Sobolev-type inequalities for a quartic-plus-sextic potential on the line

(a) A particle on the line has H = −d²/dx² + V with V = 4x⁶ + x⁴ (ħ²/2m = 1). E₀ is its lowest energy. Bound E₀ from below by integrals over the classically allowed region.
(b) E₀ is its lowest energy among odd states. The rest is as in (a).

Bounds are rounded outwards (lower ones down, upper ones up), and integrals are rounded up. Gaps and percentages come from the rounded numbers as printed.

(a) The ground state has no node, so work among even states. By symmetry all formulas are written for x > 0.

On the line, a well −v binds with energy at most κ², where κ^(2p − 1) = Cₚ∫vᵖ, C₁ = 1/2, C₂ = 3/16 and C₃ = 5/36 (Keller's sharp form of Sobolev's inequality). V increases, so with μ = V(R) it is at least μ − v, where v = μ − V on |x| < R and 0 elsewhere.

With x = Rs, μ − V = a(1 − s⁶) + b(1 − s⁴), where a = 4R⁶ and b = R⁴. With Iₚ = ∫vᵖ over (0, R), E₀ ≥ μ − (2CₚIₚ)^(2/(2p − 1)).

I₁ = R(6a/7 + 4b/5) = 24R⁷/7 + 4R⁵/5. At R = 0.7, with each term rounded up, that is at most 0.2824 + 0.1345 = 0.4169, so E₀ ≥ 4·0.7⁶ + 0.7⁴ − (0.4169)² > 0.536.

I₂ = R(72a²/91 + 576ab/385 + 32b²/45) = 1152R¹³/91 + 2304R¹¹/385 + 32R⁹/45. At R = 1, with each term rounded up, that is at most 12.66 + 5.99 + 0.72 = 19.37, so E₀ ≥ 4 + 1 − ((3/8)·19.37)^(2/3) > 1.249.

I₃ = R(1296a³/1729 + 182304a²b/85085 + 2368ab²/1155 + 128b³/195) = 82944R¹⁹/1729 + 2916864R¹⁷/85085 + 9472R¹⁵/1155 + 128R¹³/195. At R = 1.05, with each term rounded up, that is at most 121.3 + 78.6 + 17.1 + 1.3 = 218.3, so E₀ ≥ 4·1.05⁶ + 1.05⁴ − ((5/18)·218.3)^(2/5) > 1.410.

Upper bound. The mean energy of any trial state is at least E₀. The state ψ = e^(−ax²/2) has ⟨xⁿ⁺²⟩/⟨xⁿ⟩ = (n + 1)/(2a), and kinetic energy a/2. So ⟨H⟩ = a/2 + 15/(2a³) + 3/(4a²), which has a minimum near a = 2.70, and a = 3 gives E₀ ≤ 3/2 + 5/18 + 1/12 = 67/36 < 1.862.

A more flexible state does better. Take ψ = (1 + 7x²/4)φ with φ = e^(−9x²/4), so that ψ′/φ = −63x³/8 − x. Averaging over the normalized φ², ⟨xⁿ⁺²⟩/⟨xⁿ⟩ = (n + 1)/9, so ⟨x²⟩ = 1/9, ⟨x⁴⟩ = 1/27, ⟨x⁶⟩ = 5/243, ⟨x⁸⟩ = 35/2187 and ⟨x¹⁰⟩ = 35/2187. Then
  norm = ⟨49x⁴/16 + 7x²/2 + 1⟩ = 49/432 + 7/18 + 1 = 649/432
  kinetic = ⟨3969x⁶/64 + 63x⁴/4 + x²⟩ = 245/192 + 7/12 + 1/9 = 1135/576
  potential = ⟨49x¹⁰/4 + 273x⁸/16 + 15x⁶/2 + x⁴⟩ = 1715/8748 + 3185/11664 + 25/162 + 1/27 = 23111/34992
and E₀ ≤ (1135/576 + 23111/34992)/(649/432) < 1.752.

So 1.410 ≤ E₀ ≤ 1.752, a gap of 20% of the zero-point energy. Numerically (uncertified) E₀ ≈ 1.7350. On the same scale the lower bounds 0.536, 1.249 and 1.410 miss it by 69%, 28% and 19%, and the upper bounds 1.862 and 1.752 by 7.3% and 0.98%.

(b) Writing ψ = xf(|x|) makes f a radial function in 3 dimensions, with ∇²f = f″ + 2f′/x and weight x². Below, x stands for |x|.

In the variable ln x, H ≥ μ says that the well x²(μ − V) binds with κ ≤ 1/2. V increases, so for μ = V(R) it is enough that Cₚ∫x^(2p − 1)(μ − V)ᵖ dx over (0, R) is at most (1/2)^(2p − 1).

With x = Rs, μ − V = a(1 − s⁶) + b(1 − s⁴), where a = 4R⁶ and b = R⁴. Let Iₚ = ∫x^(2p − 1)(μ − V)ᵖ over (0, R).

I₁ = R²(3a/8 + b/3) = 3R⁸/2 + R⁶/3. At R = 0.9, with each term rounded up, that is at most 0.6458 + 0.1772 = 0.823, within the allowed 1, so E₀ ≥ 4·0.9⁶ + 0.9⁴ > 2.78.

I₂ = R⁴(9a²/80 + 27ab/140 + b²/12) = 9R¹⁶/5 + 27R¹⁴/35 + R¹²/12. At R = 0.9, with each term rounded up, that is at most 0.3336 + 0.1765 + 0.0236 = 0.5337, within the allowed 2/3, so E₀ ≥ 4·0.9⁶ + 0.9⁴ > 2.78.

I₃ = R⁶(a³/24 + 139a²b/1320 + 5ab²/56 + 8b³/315) = 8R²⁴/3 + 278R²²/165 + 5R²⁰/14 + 8R¹⁸/315. At R = 0.875, with each term rounded up, that is at most 0.1082 + 0.0893 + 0.0248 + 0.0023 = 0.2246, within the allowed 9/40, so E₀ ≥ 4·0.875⁶ + 0.875⁴ > 2.38.

Upper bound. The state f = e^(−ax²/2) has ⟨xⁿ⁺²⟩/⟨xⁿ⟩ = (n + 3)/(2a), and kinetic energy 3a/2. So ⟨H⟩ = 3a/2 + 105/(2a³) + 15/(4a²), which has a minimum near a = 3.32, and a = 3 gives E₀ ≤ 9/2 + 35/18 + 5/12 = 247/36 < 6.87.

A more flexible state does better. Take f = (1 + 3x²/2)φ with φ = e^(−9x²/4), so that f′/φ = −27x³/4 − 3x/2. Averaging over the normalized φ², ⟨xⁿ⁺²⟩/⟨xⁿ⟩ = (n + 3)/9, so ⟨x²⟩ = 1/3, ⟨x⁴⟩ = 5/27, ⟨x⁶⟩ = 35/243, ⟨x⁸⟩ = 35/243 and ⟨x¹⁰⟩ = 385/2187. Then
  norm = ⟨9x⁴/4 + 3x² + 1⟩ = 5/12 + 1 + 1 = 29/12
  kinetic = ⟨729x⁶/16 + 81x⁴/4 + 9x²/4⟩ = 105/16 + 15/4 + 3/4 = 177/16
  potential = ⟨9x¹⁰ + 57x⁸/4 + 7x⁶ + x⁴⟩ = 385/243 + 665/324 + 245/243 + 5/27 = 1565/324
and E₀ ≤ (177/16 + 1565/324)/(29/12) = 20597/3132 < 6.58.

So 2.78 ≤ E₀ ≤ 6.58, a gap of 58% of the height above the bottom of the well. Numerically (uncertified) E₀ ≈ 6.509. On the same scale the lower bounds 2.78, 2.78 and 2.38 miss it by 57%, 57% and 63%, and the upper bounds 6.87 and 6.58 by 5.5% and 1.1%.